Free energy of the hard-core lattice gas on the Union Jack lattice with two types of bond

The infinite Union Jack lattice has sites A and B in each cell (x,y). With a bare letter meaning cell 0, the bonds of type 1 are the translates of A–B, A–B(−1,0), A–B(0,−1) and A–B(−1,−1); those of type 2 are the translates of A–A(1,0) and A–A(0,1). Each site holds n = 0 or 1 particles. The Boltzmann weight has a factor (1 − nᵢnⱼ) for each bond of type 1 and (5/4)^(nᵢnⱼ) for each bond of type 2. Z sums these weights on a box of N sites with free boundaries. Bound p = lim (ln Z)/N, which is −βf per site.

Bounds are rounded outwards (lower ones down, upper ones up). Gaps and percentages come from the printed numbers.

Give the states 0, 1 independent probabilities (3/8, 5/8) on A; (1, 0) on B, which breaks no exclusion. By Gibbs–Bogoliubov, p is at least any state's entropy plus its mean log weight, here 0.3308 + (25/64) ln(5/4), so p ≥ 0.4179.

Order the sites by y, then x, then letter, and write the weight as a product of one factor W per site, which depends on that site and on a few earlier ones, its shield. Summing over the last site turns its W into a number R(shield), and so on backwards, so each site multiplies Z by between min R and max R. Moving a positive factor from some sites in one W to their translates in another leaves p unchanged, and can make R more even. Each site is numbered 0, and its shield 1, 2, … is the first k of its list, but always includes those before the semicolon, with which it interacts.
A: B(−1,0), A(−1,0), B(0,−1), A(0,−1), B(−1,−1); B(1,−1), A(1,−1), B(2,−1), B(−2,0), A(2,−1), B(3,−1), B(−3,0), A(3,−1), A(−2,0)
B: A; B(−1,0), B(1,−1), B(0,−1), A(1,−1), B(2,−1), B(−2,0), A(2,−1), A(−1,0), B(3,−1), B(−3,0), A(3,−1), A(−2,0), B(4,−1)
States that break an exclusion within the shield cannot occur, and are left out.

With nothing moved, only the sites that interact with site 0 matter.
A: With the exclusion already obeyed on 1–2, 3–4, 2–5 and 4–5, W = (1 − n₀n₁)(1 − n₀n₃)(1 − n₀n₅) · (5/4)^(n₀n₂ + n₀n₄), so R(00000) = 2, R(00010) = R(01000) = 1 + 5/4 = 9/4, R(01010) = 1 + 25/16 = 41/16, and otherwise R = 1.
B: W = (1 − n₀n₁), so R(0) = 2, R(1) = 1.
Hence 1 × 1 ≤ e^(2p) ≤ 41/16 × 2, and 0.000 ≤ p ≤ 0.818.

At k = 1, move factors from 1 of A to 0 of B; 3 of A to 0 of B; 5 of A to 0 of B and 1 of B to 0 of A.
A: With the exclusion already obeyed on 1–2, 3–4, 2–5 and 4–5, W = (1 − n₀n₁)(1 − n₀n₃)(1 − n₀n₅) · (5/4)^(n₀n₂ + n₀n₄ + n₁ + n₃ + n₅) · (2/3)^n₀, so R(00000) = 1 + 2/3 = 5/3, R(00010) = R(01000) = 1 + 5/6 = 11/6, R(00101) = R(10001) = R(10100) = 25/16, R(01010) = 1 + 25/24 = 49/24, R(10101) = 125/64, and otherwise R = 5/4.
B: W = (1 − n₀n₁) · (4/5)^(3n₀) · (3/2)^n₁, so R(0) = 1 + 64/125 = 189/125, R(1) = 3/2.
Hence 5/4 × 3/2 ≤ e^(2p) ≤ 49/24 × 189/125, and 0.314 ≤ p ≤ 0.564.

Next, arbitrary moved factors are optimized for each side separately, the lower one by a local search. The upper bound is then the Markov entropy decomposition, which replaces the entropy per site by that of a site given its shield. Gaps are relative to Δ ≈ 0.442, the midpoint of the best bounds.
k | shield states | p ≥ | p ≤ | gap/Δ | time
1 | 15 | 0.431 | 0.516 | 19% | 0.1 s
2 | 16 | 0.432 | 0.477 | 10% | 0.2 s
3 | 19 | 0.433 | 0.477 | 10% | 0.2 s
4 | 23 | 0.435 | 0.453 | 4.1% | 0.2 s
6 | 52 | 0.437 | 0.451 | 3.2% | 0.2 s
8 | 136 | 0.4402 | 0.4449 | 1.1% | 0.3 s
10 | 335 | 0.4413 | 0.4432 | 0.43% | 0.4 s
12 | 1,094 | 0.44158 | 0.44253 | 0.21% | 2 s
14 | 2,275 | 0.44170 | 0.44220 | 0.11% | 10 s

Adding B(0,−1) for B at k = 4 divides the gap by 2.4. The Bethe approximation, 0.4316, lies 2.3% of Δ below the best lower bound. At k = 10, the upper bound is 0.818 with nothing moved, 0.5157 with one-site factors, 0.4549 with pairs, 0.4436 with triples and 0.4432 with four-site factors, as with all factors.

The local distribution that attains the k = 14 upper bound has, uncertified, ⟨nᵢnⱼ⟩ = 0.267 on type 2 and ⟨nᵢ⟩ = 0.277, against 0.391 and 0.313 in the product state. With an added weight w^(nᵢ) for each site, the bounds on p are these.
w | product state ≥ | k = 10 ≥ | k = 10 ≤
4/5 | 0.350 | 0.3833 | 0.3851
7/8 | 0.376 | 0.4057 | 0.4076
10/11 | 0.388 | 0.4156 | 0.4175
1 | 0.417 | 0.4413 | 0.4432
11/10 | 0.449 | 0.4685 | 0.4704
8/7 | 0.461 | 0.4799 | 0.4817
5/4 | 0.492 | 0.5075 | 0.5092